An acceptor in a spherical valence band

The Luttinger parameters are γ₁ = 1 and γ₂ = γ₃ = 0.25. With spin-3/2 matrices J, in effective atomic units, H = 0.8125p² − 0.25(p·J)² − 1/r. Enclose E, the lowest level with total angular momentum F = 3/2 and even parity, in the 3D continuum.

Bounds are rounded outwards (lower ones down, upper ones up), and each ε up to which W ≥ 0 is proved is rounded down. Gaps and percentages come from the printed numbers.

The bands' inverse masses are 0.5 and 1.5. The kinetic energy is ½p·Gp for a 12×12 matrix G, whose symmetric choice has eigenvalues 0 (×4), 1.25 (×6) and 2.25 (×2). The momenta commute, so ½iε_abc J_c can be added to G_ab for free, which makes them 0.5 (×10) and 3.5 (×2).

The kinetic energy is at least 0.25p², and the sector's lowest Coulomb level has n = 1, so E ≥ −1/(2·0.5·1²) ≥ −1.0000. From above, the trial function e^(−λr) with nℓ = 1s has ⟨H⟩ = 0.5λ² − λ, and λ = 1 gives E ≤ −0.5.

To prove E ≥ ε, show that H − ε has no negative eigenvalue. For a share t of the kinetic energy, write H − ε = [t(p² + λ²)/2 − 1/r] + W. The bracket is diagonal in the Sturmians, which are Coulomb functions with the common exponent λ and ⟨1/r⟩ = 1. Its entries are tλn − 1, with n = radial nodes + ℓ + 1, so only the first few are negative. W is a sum of squares ‖Xψ‖². Projecting each Xψ on a few Sturmians can only lower it, and leaves a finite matrix (Bazley–Fox).

Take t = 0.49, λ = 1.65 and ε = −0.6671, so that W = ½p·(G − 0.49)p + 0.0000875. Drop the last term, which is positive. Let c₁ to c₁₀ be ψ's coefficients on (nℓ) = 1s, 2s, 3s, 3d, 4s, 4d, 5s, 5d, 6s, 6d. The bracket is nonnegative on all others, and on these it gives
  −0.1915c₁² + 0.617c₂² + 1.4255c₃² + 1.4255c₄² + 2.234c₅² + 2.234c₆² + 3.0425c₇² + 3.0425c₈² + 3.851c₉² + 3.851c₁₀².
Projected on n ≤ 5, the term in p·(G − t)p adds
  0.4087(c₁ + (31√2/68)c₂ − (3√3/34)c₃ + 1.658c₄ − (4/17)c₅ + 0.9027c₆ − (5√5/34)c₇ + 0.6031c₈ − (5√6/68)c₉ + 0.2955c₁₀)²
  + 0.5754(c₂ + (25√6/93)c₃ − 0.2041c₄ − (8√2/31)c₅ + 1.400c₆ − (5√10/31)c₇ + 0.9355c₈ − (5√3/31)c₉ + 0.4583c₁₀)²
  + 0.6786(c₃ − (5√10/51)c₄ + (3√3/10)c₅ − (√15/17)c₆ − (√15/5)c₇ + (5√210/51)c₈ − (3√2/10)c₉ + (2√35/17)c₁₀)²
  + 0.04860(c₄ + 0.3840c₆ − 0.06482c₈ − 0.03176c₁₀)²
  + 0.6311(c₅ − (10√5/51)c₆ − (√6/3)c₉ + 1.339c₁₀)²
  + 0.05379(c₆ + 0.3995c₈ − 0.08270c₁₀)²
  + 0.04884(c₈ + (√6/4)c₁₀)²
  + 0.02847(c₁₀)².
The sum has the diagonal 0.217, 1.36, 2.36, 2.69, 3.15, 3.91, 3.64, 5.12, 4.45, 5.51. Eliminating c₁₀ down to c₁ gives the pivots 5.51, 4.28, 4.89, 3.38, 3.77, 2.79, 2.61, 1.90, 0.983, 0.0097. With no negative pivots, E ≥ −0.6671.

Now every square is projected on n ≤ N + 1. The upper bound is Rayleigh–Ritz's on n ≤ N, with its own λ, and both are checked in interval arithmetic.
N | functions | λ | t | lower | upper | gap/binding | seconds, given λ
1 | 1 | 1.7 | 0.476 | −0.689 | −0.50 | 0.29 | 0.1
2 | 2 | 1.6 | 0.49 | −0.675 | −0.50 | 0.27 | 0.1
3 | 4 | 1.6 | 0.49 | −0.660 | −0.6405 | 0.030 | 0.2
5 | 8 | 1.6 | 0.49 | −0.6530 | −0.6476 | 0.0083 | 0.2
7 | 12 | 1.6 | 0.49 | −0.6510 | −0.64888 | 0.0033 | 0.2
10 | 18 | 1.6 | 0.49 | −0.65000 | −0.64914 | 0.0013 | 0.2
14 | 26 | 1.6 | 0.49 | −0.64958 | −0.649240 | 5.2e-4 | 0.2
20 | 38 | 1.6 | 0.49 | −0.64939 | −0.649265 | 1.9e-4 | 0.2
28 | 54 | 1.6 | 0.49 | −0.649317 | −0.6492690 | 7.4e-5 | 0.2
40 | 78 | 1.6 | 0.49 | −0.649287 | −0.6492697 | 2.7e-5 | 0.3
56 | 110 | 1.6 | 0.49 | −0.6492763 | −0.6492698 | 1.0e-5 | 0.5
80 | 158 | 1.6 | 0.49 | −0.6492722 | −0.6492698 | 3.7e-6 | 1
The binding energy obeys 0.6492698 ≤ −E ≤ 0.6492722, and relative gaps use its lower end. The earlier lower bounds fall short of the best upper one by 54% (heaviest mass) and 2.7% (the worked projection).

At N = 40 and λ = 1.6, a small t leaves more Sturmians with tλn < 1, and a large t makes W ≥ 0 fail sooner:
t | 1/(tλ) | W ≥ 0 is proved up to ε = | lower
0.05 | 12.5 | −0.0640 | −0.65005
0.1 | 6.25 | −0.1280 | −0.64955
0.3 | 2.08 | −0.3840 | −0.649327
0.49 | 1.28 | −0.6272 | −0.649287

The best Ritz function's moments (uncertified), with the first trial's in brackets, are ⟨1/r⟩ ≈ 1.30 (1.00), ⟨r⟩ ≈ 1.20 (1.50) and ⟨p²⟩ ≈ 2.09 (1.00). The weights of ℓ = 0 and 2 are 0.8902 and 0.1098.

Other levels, bounded the same way:
sector | level | lower | upper | level − E ≥ | ≤
F = 3/2, odd | 1 | −0.23405 | −0.23403 | 0.41521 | 0.41525
F = 5/2, odd | 1 | −0.15631 | −0.15629 | 0.49295 | 0.49299
F = 5/2, even | 1 | −0.10229 | −0.10228 | 0.54697 | 0.54700

Varying a factor on γ₂ and γ₃:
factor | binding at least | at most
0.3 | 0.51033 | 0.51035
0.6 | 0.54438 | 0.54440
0.9 | 0.61378 | 0.61380
1 | 0.64926 | 0.64928